First stop band for sound in a laminate of two layers

Longitudinal waves cross an infinite laminate of period 1, obeying −(p u′)′ = λ w u with λ = (2πν)². Its layers have thicknesses d = 0.7 and 0.3, moduli p = 1 and 4, and densities w = 3 and 3. Bound the frequencies ν₁ and ν₂ at the edges of the first gap.

Bounds are rounded outwards (lower ones down, upper ones up). Percentages come from the printed numbers, and those after “at least” are rounded down.

The edges are the two lowest antiperiodic eigenvalues λⱼ = 1/xⱼ, and by Hadamard's theorem the period's transfer matrix has (2 + tr T)/4 = Π(1 − λxⱼ). A layer with r = d/p, m = wd and φ² = λrm multiplies (u, pu′) by [[cos φ, r sin φ/φ], [−λm sin φ/φ, cos φ]]. The running product T is a power series with exact rational coefficients, shown here cut short and rounded:

through layer | r | m | T₁₁ | T₁₂ | T₂₁ | T₂₂
1 | 0.7 | 2.1 | 1 − 0.735λ + 0.0900375λ² | 0.7 − 0.1715λ | −2.1λ + 0.5145λ² | 1 − 0.735λ + 0.0900375λ²
2 | 0.075 | 0.9 | 1 − 0.92625λ + 0.15539λ² | 0.775 − 0.25109λ | −3λ + 1.257λ² | 1 − 1.3988λ + 0.27647λ²

The full, unrounded product has
(2 + tr T)/4 ≈ 1 − 0.58125 λ + 0.107966 λ² − 0.00789062 λ³ + 0.000306869 λ⁴ − 7.40515×10⁻⁶ λ⁵ + …

The xⱼ are the Green's operator's eigenvalues, all positive, and Newton's identities give its traces sₙ = Σ xⱼⁿ:
s₁ = Σr Σm/4 = 0.775×3/4 = 0.58125
s₂ ≈ 0.58125 s₁ − 0.107966 × 2 ≈ 0.121920
s₃ ≈ 0.58125 s₂ − 0.107966 s₁ + 0.00789062 × 3 ≈ 0.0317826
s₄ ≈ 0.58125 s₃ − 0.107966 s₂ + 0.00789062 s₁ − 0.000306869 × 4 ≈ 0.00866937
s₅ ≈ 0.58125 s₄ − 0.107966 s₃ + 0.00789062 s₂ − 0.000306869 s₁ + 7.40515×10⁻⁶ × 5 ≈ 0.00242831

Since x₁ ≤ s₁, ν₁ ≥ 0.208 (Lyapunov, Krein). The ratio sₙ/sₙ₋₁ bounds x₁ from below, being a weighted mean of the xⱼ. Likewise the roots of (s₃ − xs₂)(s₅ − xs₄) = (s₄ − xs₃)² are Ritz values, and bound x₁ and x₂ from below. From these s₂ to s₅, x² − 0.43822x + 0.043130 ≈ 0, so x₁ ≥ 0.28896 and x₂ ≥ 0.149. Each leaves less of s₅ for the other: x₁⁵ + x₂⁵ ≤ s₅, with x₂ ≤ x₁, gives x₁ ≤ 0.29813 and x₂ ≤ 0.211. The exact traces confirm all four. Without rounding, in terms of ν = 1/(2π√x), and ending at other traces, against a true gap of about 0.078433 (uncertified, from the roots of 2 + tr T):

last trace | ν₁ | ν₂ | share of the gap proved
1 | ≥ 0.208 | ≥ 0.295 | none
2 | [0.269, 0.348] | ≥ 0.320 | none
3 | [0.282, 0.312] | ≥ 0.323 | 14.0%
4 | [0.288, 0.304] | [0.330, 0.734] | 33.1%
5 | [0.2914, 0.2961] | [0.346, 0.412] | 63.6%
6 | [0.29299, 0.29354] | [0.365, 0.377] | 91.1%
7 | [0.293184, 0.293234] | [0.3706, 0.3724] | 98.6%
8 | [0.2932022, 0.2932067] | [0.37149, 0.37174] | 99.8%
9 | [0.2932038, 0.2932043] | [0.371615, 0.371652] | 99.97%

Nine traces take 13 ms and forbid 0.2932043 < ν < 0.371615, a band 24% as wide as its central frequency. By their upper bounds, the two edges supply at least 50% and 31% of s₁, and 80% and 19% of s₃. The travel time is Σ√(rm) ≈ 1.21 + 0.260, so Bragg's condition gives ν ≈ 0.340, inside the gap.